How a potential on O7 polarizes the rest of 2-chlorophenol

2-Chlorophenol, C₆H₅ClO, is the planar ring C(OH)–C(Cl)–CH–CH–CH–CH, numbered 1 to 6 in that order, with O7 on C1 and Cl8 on C2. The ring atoms lie on a circle in the yz plane, with z pointing from its centre to C1 and numbers increasing from +z towards +y, and outside bonds are radial (120° angles within substituents, O–H turned towards the next ring atom). It has C1–C2 = 1.41, C2–C3 = 1.40, C3–C4 = 1.40, C4–C5 = 1.40, C5–C6 = 1.40, C6–C1 = 1.40, C1–O7 = 1.34, C2–Cl8 = 1.75, O–H = 0.97 and C–H = 1.09 Å. Ĥ is the Coulomb Hamiltonian of 10 π electrons (56 more are frozen) in 8 orbitals: π₁² π₂² π₃² π₄² π₅² of Hartree–Fock (RHF) in cc-pVDZ, and the 3 virtual π combinations closest to the STO-3G space. Its rounded integrals define a finite-basis problem, not the continuum one. Energies are in Eh, with totals counted from E(RHF) = −764.503 Eh. The Fock levels are π₁ −0.606 (53% on O7), π₂ −0.518 (42% on Cl8), π₃ −0.469 (39% on Cl8), π₄ −0.344 (29% on C6), π₅ −0.319 (29% on C4), π₆ 0.216 (30% on C5), π₇ 0.233 (34% on C1) and π₈ 0.447. Percentages are uncertified weights of orbitals on atoms and, below, of vectors in excitations i → a of the RHF determinant (only the largest are listed).

ψ is the lowest of 1176 ¹A′ states (in Cs), with energy E₀. Let O_b be the number of π electrons on atom b, in Löwdin-orthogonalized projections of the valence STO-3G functions. Adding −εO_a to Ĥ, where a is O7, changes ⟨O_b⟩ by εR_b to first order. Bound R_b, first when b is Cl8. Bounds are rounded outwards. Widths are taken from the printed bounds; other table entries, intermediate steps and diagnostics use unrounded values.

As an exception, the self-response's ratio to the uncoupled one comes from the printed numbers. Its range is rounded outwards.

R_b = 2⟨f|K⁻¹|g⟩, where K = Ĥ − E₀, and f and g are the parts of O_aψ and O_bψ orthogonal to ψ. An untimed diagonalization, then verified, supplies ψ and the gap in K ⪰ Δ for each symmetry in which f has a part:
symmetry | states | lowest state | Δ | f consists of | ‖f‖ | ‖g‖ | ⟨f, g⟩
¹A′ | 1175 | 40% π₅ → π₆ | 0.236 | 37% π₁ → π₇ and 17% π₂ → π₇ | 0.3119 | 0.1802 | −0.0009

For any x and y, with residuals r = f − Kx and s = g − Ky, J = ⟨f, y⟩ + ⟨x, s⟩ is off by ⟨r|K⁻¹|s⟩. As ‖2K⁻¹ − 1/Δ‖ ≤ 1/Δ, R_b lies in 2J + (⟨r, s⟩ ± ‖r‖‖s‖)/Δ (Barnsley–Robinson). With x = y = 0 this is (−0.0009067 ± 0.3119×0.1802)/0.236 ≈ [−0.25, 0.24]. Taking x = f/ω, with f's mean excitation energy ω = 0.554, and y likewise, gives −0.0052 + (−0.0002932 ± 0.06946×0.03482)/0.236 ≈ [−0.017, 0.004]. Later rows make J stationary in larger spaces: the span of O_cψ over all atoms c, or excitations of the determinant. Widths are relative to the uncertified R_b = −0.00661.
x and y | dimension | ms | 2J | centre shift | ± | R_b | relative width | R_a
x = y = 0 | 0 | 9 | 0 | −0.004 | 0.238 | [−0.25, 0.24] | 7410% | [0.00, 0.83]
x ∝ f, y ∝ g | 1 | 11 | −0.0052 | −0.0012 | 0.0102 | [−0.017, 0.004] | 318% | [0.351, 0.393]
span of all O_cψ | 7 | 12 | −0.006 | −0.0007 | 0.0064 | [−0.014, 0.000] | 212% | [0.360, 0.384]
singles | 15 | 17 | −0.005 | −0.003 | 0.111 | [−0.12, 0.11] | 3480% | [0.28, 0.71]
up to doubles | 135 | 18 | −0.006 | −0.002 | 0.071 | [−0.08, 0.07] | 2270% | [0.32, 0.57]
up to triples | 465 | 23 | −0.0066 | −0.0002 | 0.0085 | [−0.016, 0.002] | 272% | [0.362, 0.399]
up to quadruples | 900 | 45 | −0.00659 | −0.00008 | 0.00209 | [−0.0088, −0.0045] | 65% | [0.3659, 0.3734]
up to quintuples | 1125 | 64 | −0.006608 | −0.000002 | 0.000093 | [−0.00671, −0.00651] | 3.0% | [0.36673, 0.36723]

The 7 vectors made from the correlated ψ give an interval 11 times narrower than the 135 excitations of the determinant.

For all atoms, beside the uncertified sum over uncoupled RHF orbitals:
b | bonds from O7 | ⟨f, g⟩ | uncoupled | x ∝ f, y ∝ g | span of all O_cψ | up to quintuples | first of all the trial spaces to fix the sign
O7 | 0 | 0.0973 | 0.256 | [0.351, 0.393] | [0.360, 0.384] | [0.36673, 0.36723] | x ∝ f, y ∝ g
C1 | 1 | −0.0585 | −0.064 | [−0.165, −0.071] | [−0.136, −0.076] | [−0.10331, −0.10285] | x ∝ f, y ∝ g
C2 | 2 | −0.0150 | −0.071 | [−0.140, −0.047] | [−0.131, −0.070] | [−0.09981, −0.09945] | x ∝ f, y ∝ g
C6 | 2 | −0.0151 | −0.069 | [−0.135, −0.049] | [−0.128, −0.068] | [−0.09753, −0.09731] | x ∝ f, y ∝ g
C3 | 3 | −0.0005 | 0.001 | [−0.040, 0.042] | [−0.025, 0.032] | [0.00330, 0.00342] | up to quintuples
C5 | 3 | −0.0008 | −0.0002 | [−0.042, 0.040] | [−0.027, 0.031] | [0.00170, 0.00182] | up to quintuples
Cl8 | 3 | −0.0009 | −0.003 | [−0.017, 0.004] | [−0.014, 0.000] | [−0.00671, −0.00651] | up to quadruples
C4 | 4 | −0.0065 | −0.051 | [−0.102, −0.020] | [−0.095, −0.037] | [−0.06543, −0.06528] | x ∝ f, y ∝ g

Alternation of the sign with the number of bonds provably fails at C2, C6, C3, C5 and C4. By the best bounds on R_a, the self-response is 1.43 to 1.44 times the uncoupled one.